Two biased qubits with XY exchange, and one mode with tilted coupling

With Pauli matrices X, Y, Z and an untruncated oscillator a, in units of a's quantum,
H = 0.25(X₁ + X₂) + Z₁ + Z₂ − 0.25(X₁X₂ + Y₁Y₂) + a†a + (X₂ + 0.5Z₂)(a + a†).
Bound the ground energy E from below, by sums of squares and by constraints on the ground state's moments.

Bounds are rounded outwards (lower ones down, upper ones up). Gaps and percentages come from the printed numbers, unless stated otherwise.

H is real. A Ritz state with up to 12 quanta gives E ≤ −3.12350941, which is S ≈ 1.04 below the uncoupled level at −2.081. Dropping the square A†A with A = X₂ + 0.5Z₂ + a leaves −1.25 + 0.25(X₁ + X₂) + Z₁ + Z₂ − 0.25(X₁X₂ + Y₁Y₂), so E ≥ −3.3307, a gap of 0.20 S.

Any other squares A†A may be dropped too, if what remains acts on the qubits alone. Letting A combine a, a† and qubit operators of the same symmetry gives −3.1429, closing 91% of that gap. Further terms in A, the best pair first, with the runners-up in brackets:
X₂a and X₂a†: −3.1280, 98% closed (in their place, the pair with Z₁X₂a would reach about −3.1303 and that with Z₁Z₂a −3.1376).
iY₂a and iY₂a†: −3.12364, 99.9% closed (in their place, the pair with Z₂a would reach about −3.12364 and that with iZ₁Y₂a −3.12601).

Pruned and rounded, such a certificate is H = R + Σ Qᵢⱼvᵢ†vⱼ, with Q positive semidefinite and given by its lower triangle:
v = (1, X₂, iY₂, Z₂, a, a†, X₂a, X₂a†),
Q = [0.789; 0.289, 0.789; −0.365, −0.235, 0.2; 0.235, 0.365, −0.166, 0.2; −0.123, 0.377, −0.06, 0.19, 0.467; 0.123, 0.123, −0.06, 0.06, 0, 0.033; 0.377, −0.123, −0.19, 0.06, −0.033, 0, 0.467; 0.123, 0.123, −0.06, 0.06, 0, 0.033, 0, 0.033].
Expanding reproduces H's terms with oscillators, here up to adjoints:
X₂a: 0.377 + 0.123 + 0.377 + 0.123 = 1
Z₂a: 0.19 + 0.06 + 0.19 + 0.06 = 0.5
a†a: 0.467 + 0.033 + 0.467 + 0.033 = 1
a: −0.123 + 0.123 − 0.123 + 0.123 = 0
iY₂a: 0.06 − 0.06 + 0.06 − 0.06 = 0
X₂a†a: −2·0.033 + 2·0.033 = 0
What remains is R = −2.044 + 0.25X₁ + Z₁ − 0.062X₂ + 0.06Z₂ − 0.25(X₁X₂ + Y₁Y₂), whose lowest eigenvalue gives E ≥ −3.136. This short version closes 94% of the first gap.

Allowing every A that is linear in the oscillator is the same as minimizing ⟨H⟩ over moments of degree 2 with all ⟨A†A⟩ ≥ 0, and gives −3.123585. An eigenstate also has ⟨[H, O]⟩ = 0, which that optimum violates. Of the most violated cases, these four gain most, with shares from unrounded bounds:
[H, Z₂a] = −0.5 − iY₂ − 0.5iY₂a − Z₂a + 0.5i(X₁Y₂a − Y₁X₂a) − 2i(Y₂a² + Y₂a†a) has the mean 0.014. Imposed alone, it closes 23% of what is left.
[H, X₁Z₂a] = −0.5X₁ − iX₁Y₂ + 0.5iY₂a − 0.5iX₁Y₂a − X₁Z₂a + 2iY₁Z₂a − 2i(X₁Y₂a² + X₁Y₂a†a) has the mean −0.012. Imposed alone, it closes 16% of what is left.
[H, Z₁Z₂a] = −0.5Z₁ − iZ₁Y₂ − 0.5i(Y₁Z₂a + Z₁Y₂a) − Z₁Z₂a − 2i(Z₁Y₂a² + Z₁Y₂a†a) has the mean −0.010. Imposed alone, it closes 16% of what is left.
[H, X₁X₂a] = −X₁ + 0.5iX₁Y₂ − X₁X₂a + 2i(X₁Y₂a + Y₁X₂a) + i(X₁Y₂a² + X₁Y₂a†a) has the mean 0.0082. Imposed alone, it closes 15% of what is left.
A ground state has ⟨O†[H, O]⟩ ≥ 0 as well, since O cannot lower its energy. One case limits the fourth moment:
O = a²: ⟨2X₂a†²a + Z₂a†²a + 2a†²a²⟩ ≤ 0.

In the table O runs over the products whose commutator fits the degree, and ⟨Oᵢ†[H, Oⱼ]⟩ is a positive matrix. A row keeps the bound from a subset of its constraints if that came out higher.
constraints | moments | lower bound | gap/S | time
degree 2: squares | 51 | −3.123585 | 7.3e-5 | 20 ms
and [H, O] | 51 | −3.123523 | 1.3e-5 | 20 ms
and O†[H, O] | 51 | −3.12351017 | 7.3e-7 | 70 ms
degree 4: squares alone | 125 | −3.123585 | 7.3e-5 | 60 ms
and O†[H, O] for O = a² | 125 | −3.123539 | 2.8e-5 | 60 ms
and [H, O] | 125 | −3.1235117 | 2.2e-6 | 80 ms
and O†[H, O] | 125 | −3.12351017* | 7.3e-7 | 0.3 s
*Proved, but the solver was too inaccurate to tell whether these constraints give more.
Squares of degree 4 alone gain nothing, as their quartic terms cannot cancel. The solver's residuals are bounded with the ground state's ‖aᵏψ‖ ≤ 1.5ᵏ, which follows from taking those powers for O. Maximizing ⟨H⟩ under the last row's constraints gives E ≤ −3.1235068 with no trial state.

With ⟨H⟩ held below the Ritz bound, the sixth row encloses these moments of the equal mixture of ground states:
moment | first row's optimum (uncertified) | proved
⟨X₁⟩ | −0.401 | [−0.4008, −0.4007]
⟨Z₁⟩ | −0.916 | [−0.9159, −0.9157]
⟨X₂⟩ | −0.743 | [−0.7436, −0.7435]
⟨Z₂⟩ | −0.658 | [−0.6584, −0.6583]
⟨X₁X₂⟩ | 0.284 | [0.2847, 0.2848]
⟨Y₁Y₂⟩ | 0.023 | [0.0237, 0.0238]
⟨X₂a⟩ | −0.835 | [−0.8351, −0.8350]
⟨Z₂a⟩ | −0.672 | [−0.6721, −0.6720]
⟨a²⟩ | 1.171 | [1.1710, 1.1711]